Bose–Bose mixture on the maple-leaf lattice at filling 1/2 + 1/2

Each site of the infinite maple-leaf lattice (the 3.3.3.3.6 tiling, whose bonds form disjoint hexagons, disjoint triangles and dimers) holds any number of bosons a and b, with n = n_a + n_b. A site has 2 hexagon bonds, 2 triangle bonds and 1 dimer bond.
H = −Σ_hexagon K_ij − 2 Σ_triangle K_ij − ¼ Σ_dimer K_ij + Σ u_i, with K_ij = a_i†a_j + ½b_i†b_j + h.c. and u = 15n_a(n_a − 1) + 15n_b(n_b − 1) + 45n_a n_b.
Bound e, the lowest energy per site at mean density ⟨n_a⟩ = 1/2 and ⟨n_b⟩ = 1/2.

Bounds and percentage ranges are rounded outwards (lower ends down, upper ends up). Gaps and other percentages come from the printed numbers.

Anderson's bound writes H as a sum of overlapping cluster Hamiltonians h, each at least its lowest level. A chemical potential handles the density: replacing u by v = u − 1.72n_a − 3.36n_b shifts e by −2.54. Each h conserves N = Σ n, so small N can be diagonalized (levels at or near the minimum are rounded down, to certified floors). For the tail of large N, h is bounded by a sum of one-site floors, since K_ij ≤ κ_i + κ_j with κ = n_a + ½n_b, and minimizing over the composition gives u ≥ 15n² − 15n. Of the coefficients of n_a and n_b, the lower is used for n.
A hexagon bond has h = −K₁₂ + 0.16(v₁ + v₂). On |a, b⟩, |ab, 0⟩ (symmetrized) it is [−0.8128, −3/2; −3/2, 6.3872]. For N = 0…2 the lowest levels, with their (N_a, N_b), are 0, −1.2753 (1, 0), −1.2753 (0, 2). For whole n the floor is 2.4n² − 3.6752n ≥ 3n − 4.2752 on each end, so h ≥ 3N − 8.5504, which is at least 0.4496 from N = 3 on.
A triangle bond has 2 times the h of a hexagon bond.
A dimer bond has 1/4 times the h of a hexagon bond.
So e ≥ 2.54 − 1.2753 − 2.5506 + 1/2 × (−0.3189) ≥ −1.446.

Trial states bound e from above. The best Gutzwiller product of one-site states that was found without phase separation has n = 1. On-site energy 0 and hopping 0 give e ≤ 0.000. Products of clusters of 2 sites, holding 1/6 of the hexagon bonds and 1/3 of the triangle bonds, give −0.147. Those of 3 sites, holding all the triangle bonds, give −0.385. Separating the species, each at density 1, in a Mott state dressed with particle–hole pairs, gives 1/2 × (−0.626) + 1/2 × (−0.164), or e ≤ −0.395.

In the table, a cluster's bonds first have equal weights within a class, each with its share of its ends. Then each u, n_a, n_b and bond gets its own weight. The chemical potential is optimized for every entry. Sectors up to the listed N (lower for a row's smaller clusters) are certified one by one, on symmetric states, which hold the lowest level by Perron–Frobenius. Gaps from the reweighted bounds to −0.395 are relative to T = 0.769, the size of the retained hopping energy in the phase-separated state.
clusters | sites | N ≤ | states in the largest sector | e ≥ (equal) | e ≥ (reweighted) | gap | seconds
bonds | 2, 2, 2 | 18 | 50 | −1.444 | −1.444 | 136% | 3
pairs of adjacent bonds of one class + dimer bonds | 3, 3, 2 | 6 | 52 | −1.086 | −0.998 | 78% | 0.8
triangles | 3, 3 | 6 | 100 | −1.027 | −0.977 | 76% | 0.8
two triangles on one bond | 4, 4 | 8 | 1225 | −0.839 | −0.766 | 48% | 5

Once averaged over the lattice's symmetries, a state has the same ⟨n⟩, ⟨u⟩ and ⟨K⟩ throughout each class, and reweighting exploits that. The optimum of the equally weighted two triangles on one bond has these uncertified averages:
part | averages | its best share of the class's u or K
α: 2 sites of degree 3 | ⟨n⟩ = 1.00, ⟨u⟩ = 1.52 | 0.02
β: 2 sites of degree 2 | ⟨n⟩ = 1.00, ⟨u⟩ = 1.47 | 0.01
2 hexagon bonds α–β | ⟨K⟩ = 0.88 | 0.03
1 dimer bond α–α | ⟨K⟩ = 0.73 | 0.23
2 triangle bonds α–β | ⟨K⟩ = 0.96 | 0.01
γ: 1 site of degree 2 | ⟨n⟩ = 1.00, ⟨u⟩ = 0.19 | 0.09
δ: 1 site of degree 3 | ⟨n⟩ = 1.00, ⟨u⟩ = 0.42 | 0.68
ε: 1 site of degree 3 | ⟨n⟩ = 1.00, ⟨u⟩ = 0.37 | 0.13
ζ: 1 site of degree 2 | ⟨n⟩ = 1.00, ⟨u⟩ = 0.36 | 0.07
1 hexagon bond γ–δ | ⟨K⟩ = 0.21 | 0.97
1 dimer bond γ–ε | ⟨K⟩ = 0.11 | 0.77
1 triangle bond δ–ε | ⟨K⟩ = 0.22 | 0.50
1 triangle bond δ–ζ | ⟨K⟩ = 0.22 | 0.45
1 triangle bond ε–ζ | ⟨K⟩ = 0.25 | 0.04
After reweighting, ⟨u⟩ = 0.94 on sites, ⟨K⟩ = 0.55 on hexagon bonds, ⟨K⟩ = 0.54 on dimer bonds and ⟨K⟩ = 0.54 on triangle bonds. Leaving the weights of n, of u or of the bonds unoptimized gives −0.822, −0.835 or −0.815. With all weights free, also making equivalent sites agree on every P(n) up to n = 4 adds nothing visible. Thus −0.766 ≤ e ≤ −0.395, and the Gutzwiller bound is too high by 51% to 100% of T.

With the hopping scaled by s, using reweighted two triangles on one bond:
s | e ≥ | Gutzwiller e ≤
1/4 | −0.038 | 0.000
1/2 | −0.165 | 0.000
3/4 | −0.403 | 0.000
5/4 | −1.252 | −0.003
3/2 | −1.845 | −0.174
2 | −3.281 | −1.050
As e is concave in s, the true hopping energy at s = 1 is at least (−3.281 + 0.395)/1 = −2.886 and at most (−0.395 + 0.038)/0.75 = −0.476.